He⁺ in a hard sphere with a rhombic field and an electric field

In atomic units and without spin, H = ½p² − 2/r + 0.3(x² − y²) + 0.4z in the continuum ball r < 3, with ψ = 0 at its wall. Enclose E, the lowest level with L_z ≡ 1 mod 2 and odd parity in y. Levels are counted within that sector.

Bounds are rounded outwards (lower ones and floors down, upper ones up). Gaps come from the printed numbers.

Split off U = 0.3(x² − y²) + 0.4z, which is at least −2.7 − 1.2 = −3.9 in the ball. The rest separates, and local energies bound its first levels:
level | orbital (m) | at least | with U = −3.9
1 | 2p (1) | −0.223 | −4.123
2 | 3d (1) | 0.721 | −3.179
3 | 4f (1) | 1.686 | −2.214
4 | 4f (3) | 1.686 | −2.214
5 | 3p (1) | 1.686 | −2.214
6 | 5g (1) | 2.750 | −1.150
7 | 5g (3) | 2.750 | −1.150
8 | 4d (1) | 3.208 | −0.692
9 | 6h (1) | 3.931 | 0.031
10 | 6h (3) | 3.931 | 0.031
11 | 6h (5) | 3.931 | 0.031
12 | 5f (1) | 4.773 | 0.873

Try f = r(3 − r)Y(1, 1), where Y(ℓ, m) are normalized spherical harmonics with Condon–Shortley signs, taken real and going as sin mφ.
  (x² − y²)Y(1, 1) = r²[−(2/5)Y(1, 1) + (√210/35)Y(3, 3) + (√14/35)Y(3, 1)], and ⟨r²⟩ = 15/4.
  zY(1, 1) = r[(√5/5)Y(2, 1)], and ⟨r⟩ = 15/8.
With ⟨½p²⟩ = 7/6 and ⟨1/r⟩ = 7/12, E ≤ 7/6 − 7/6 − 0.45 ≤ −0.450, and the variance is 0.8390. Temple's bound E ≥ ⟨H⟩ − variance/(ρ − ⟨H⟩) needs a floor ρ under level 2 but above ⟨H⟩, and −3.179 is too low.

To raise it, replace U by sU − 3.9(1 − s), so that every level rises with s. A floor ρ for one level then stays valid at larger s. There, each negative root of (H − ρ)v = μ(H − ρ)²v in a basis gives a floor ρ + 1/μ for one of the levels below (Lehmann). With 308 polynomials, and each s chosen beforehand from their Ritz values:
s | floor used | new floors, from level 1 | seconds, given the matrices
0.15 | 0.873 for level 12 | −3.589, −2.644, −1.738, −1.670, −1.595, −0.646, −0.546, −0.148, 0.528, 0.602, 0.654 | 0.03
0.3 | 0.528 for level 9 | −3.065, −2.116, −1.265, −1.127, −0.982, −0.146, 0.051, 0.401 | 0.03
0.35 | 0.401 for level 8 | −2.892, −1.941, −1.108, −0.947, −0.780, 0.019, 0.248 | 0.03
0.4 | 0.248 for level 7 | −2.720, −1.767, −0.951, −0.767, −0.579, 0.184 | 0.03
0.55 | 0.184 for level 6 | −2.210, −1.250, −0.483, −0.230, 0.020 | 0.03
0.6 | 0.020 for level 5 | −2.042, −1.079, −0.327, −0.051 | 0.03
0.65 | −0.051 for level 4 | −1.875, −0.909, −0.171 | 0.03
0.85 | −0.171 for level 3 | −1.218, −0.235 | 0.03
With ρ = −0.235 as the floor for level 2, the single function f gives about −0.4500 − 0.8390/0.215, so E ≥ −4.4. Four orthogonal functions, each normalized, do better:
function | row of H | row of H² | coefficient
r(3 − r)Y(1, 1) | −0.4500, 0.4794, 0.3464, 0.5149 | 1.0415, 1.9822, 0.1898, 1.0594 | 10
r(3 − r)(r − 15/8)Y(1, 1) | 0.4794, 1.7062, 0.1610, 0.3988 | 1.9822, 10.2173, 0.8626, 2.5807 | −2
r²(3 − r)Y(2, 1) | 0.3464, 0.1610, 0.6073, 0 | 0.1898, 0.8626, 2.5753, 0.2744 | −1
r³(3 − r)Y(3, 3) | 0.5149, 0.3988, 0, 2.1389 | 1.0594, 2.5807, 0.2744, 10.7636 | −1
That mixture has ⟨H⟩ ≈ −69.5918/106 ≈ −0.6565, ⟨H²⟩ ≈ 68.4081/106 ≈ 0.6454 and variance 0.214, so −1.17 ≤ E ≤ −0.65.

Lehmann's lower bound is Temple's for the best mixture. Here it and Ritz's upper bound use polynomials in r, x, y and z that vanish at the wall, and Δ ≈ 0.996 is the distance to level 2.
degree | functions | Lehmann from −0.235 | Ritz | gap/Δ | seconds, given the matrices
2 | 1 | −4.4 | −0.4 | 4.0 | 0.004
3 | 3 | −1.38 | −0.62 | 0.76 | 0.005
4 | 7 | −0.97 | −0.70 | 0.27 | 0.004
5 | 13 | −0.779 | −0.729 | 0.050 | 0.004
6 | 22 | −0.749 | −0.733 | 0.016 | 0.004
8 | 50 | −0.73483 | −0.73430 | 5.3e-4 | 0.005
10 | 95 | −0.7343301 | −0.7343219 | 8.2e-6 | 0.007
12 | 161 | −0.734322190 | −0.734322119 | 7.1e-8 | 0.02
The first floor, −3.179, is below E itself.

The best function has ⟨x² − y²⟩ ≈ −1.83 (f has −1.50) and ⟨z⟩ ≈ −0.407 (f has 0), and its largest weights are 0.8872 on Y(1, 1), 0.0738 on Y(2, 1), 0.0348 on Y(3, 3), 0.0023 on Y(4, 3) and 7.6e-4 on Y(3, 1) (uncertified).

Scaling the applied fields:
factor | steps in s | level 2's floor before | after | lower | upper
0.1 | 1 | 0.331 | 0.689 | −0.25574 | −0.25573
0.3 | 4 | −0.449 | 0.614 | −0.33435 | −0.33434
0.7 | 7 | −2.009 | 0.431 | −0.53896 | −0.53895
1 | 8 | −3.179 | −0.235 | −0.73433 | −0.73432
At factor 1.3 no bound was found.